The spin of six strongly repelling electrons on a seven-site cluster with 11 bonds

The seven sites have one orbital each, and the 11 bonds are 1–2–3–4–5–6, 1–4, 1–6, 1–7, 3–6, 4–7 and 5–7. The Hamiltonian is H = −t Σ hᵢⱼ + U Σ nᵢ↑nᵢ↓, where hᵢⱼ = Σσ (c†ᵢσ cⱼσ + h.c.) hops along a bond. Here t = −1, so energies are in units of |t|.

This finite Hubbard model holds six electrons, and E(S) is its lowest energy with total spin S. Which spin does the ground state have at large U, and from which U on can that be proved?

Each U that suffices for the proof is rounded up, as are bounds marked ≤, and any U up to which a trial state wins is rounded down. Ratios and percentages come from the printed numbers.

The one-electron levels are −2.78405, −1.30227, −0.71098, 0, 0.43077, 1.10419 and 3.26234. The fully polarized state fills the lowest six, for an energy of −3.2623 at any U. There is one hole, and the product of the matrix elements −t is positive around every loop, so Nagaoka's theorem puts that state among the lowest at U = ∞. Let T be the hopping, P project on states with no doubly occupied site, and Q = 1 − P. At U = ∞ only PTP is left.

S | multiplets in P | in Q | lowest of T | lowest of PTP
0 | 35 | 455 | −9.5946 | −2.8756
1 | 63 | 525 | −8.8836 | −3.0528
2 | 35 | 105 | −7.1506 | −3.1838
3 | 7 | 0 | −3.2623 | −3.2623

The septet wins at U = ∞, and since that state feels no repulsion, its energy E* ≈ −3.2623 is an upper bound at every U. For another spin, let γ be the height of PTP above E*, and κ the depth of T below E*, so that Q(H − E*)Q ≥ U − κ. With B = QTP, the Schur complement shows that this spin lies above E* once U > κ + ‖B(PTP − E*)⁻¹B†‖, and more crudely once U > κ + ‖B‖²/γ. For S = 2 the crude value is about 3.8883 + 14.72/0.0785. Keeping all of QHQ gives the exact U at which the spin passes E*. Each value is rounded up and verified (0.4 s in all), and covers every larger U.

S | κ | γ | ‖B‖² | U that suffices: crude | with the resolvent | with all of QHQ
0 | 6.3323 | 0.3867 | 25.18 | 71.5 | 38 | 30.9
1 | 5.6213 | 0.2095 | 21.63 | 109 | 42.3 | 35.8
2 | 3.8883 | 0.0785 | 14.72 | 192 | 55.2 | 50.6

So the ground state is a septet for every U ≥ 50.6. The crude test asks for 3.8 times that, and the resolvent for 1.09 times. Trial states show where full polarization fails. Moving the top electron to the lowest orbital with its spin reversed gains 3.8882, and costs U times the double occupancy Σ⟨nᵢ↑⟩⟨nᵢ↓⟩ = 0.790×0.222 + 0.636×0.101 + 0.640×0.172 + 0.739×0.152 + 0.705×0.128 + 0.838×0.200 + 0.653×0.025 ≈ 0.736. A Gutzwiller factor g on the doubly occupied amplitudes trades one for the other.

g | ⟨T⟩ − E* ≤ | double occupancy ≤ | beats E* for U <
1 | −3.8882 | 0.73601 | 5.28
0.7 | −3.7062 | 0.57737 | 6.41
0.5 | −3.1833 | 0.41073 | 7.75
0.3 | −2.0140 | 0.20059 | 10.04
0.2 | −1.1332 | 0.10034 | 11.29
0.1 | −0.1177 | 0.02713 | 4.33
0.05 | 0.4001 | 0.00693 | never

The best state with one reversed spin beats E* up to U = 50.5. The threshold for full polarization therefore lies between 50.5 and 50.6. The table's best Gutzwiller state gets to 22% of the latter. Uncertified values of E(S) − E*, for the spins that depend on U, are:

U | S = 0 | S = 1 | S = 2
2 | −4.065 | −3.630 | −2.579
5 | −2.201 | −1.894 | −1.341
10 | −0.968 | −0.817 | −0.562
20 | −0.241 | −0.211 | −0.173
50 | 0.158 | 0.063 | −0.001
100 | 0.276 | 0.138 | 0.040
200 | 0.332 | 0.174 | 0.060

Other electron numbers N < 7 go the same way.

N | E* | other S | κ | γ | ‖B‖² | U with the resolvent | with all of QHQ
2 | −4.6138 (S = 0) | 1 | −0.5275 | 0.5275 | 0.00 | 0 | 0
3 | −5.4522 (S = 1/2) | 3/2 | −0.6549 | 0.6549 | 0.00 | 0 | 0
4 | −5.4984 (S = 1) | 0 | 2.6742 | 0.1683 | 19.94 | 54.8 | 49.1
4 | the same | 2 | −0.7011 | 0.7011 | 0.00 | 0 | 0
5 | −4.6266 (S = 1/2) | 3/2 | 2.9548 | 0.0363 | 16.10 | 176 | 172
5 | the same | 5/2 | −0.2601 | 0.2601 | 0.00 | 0 | 0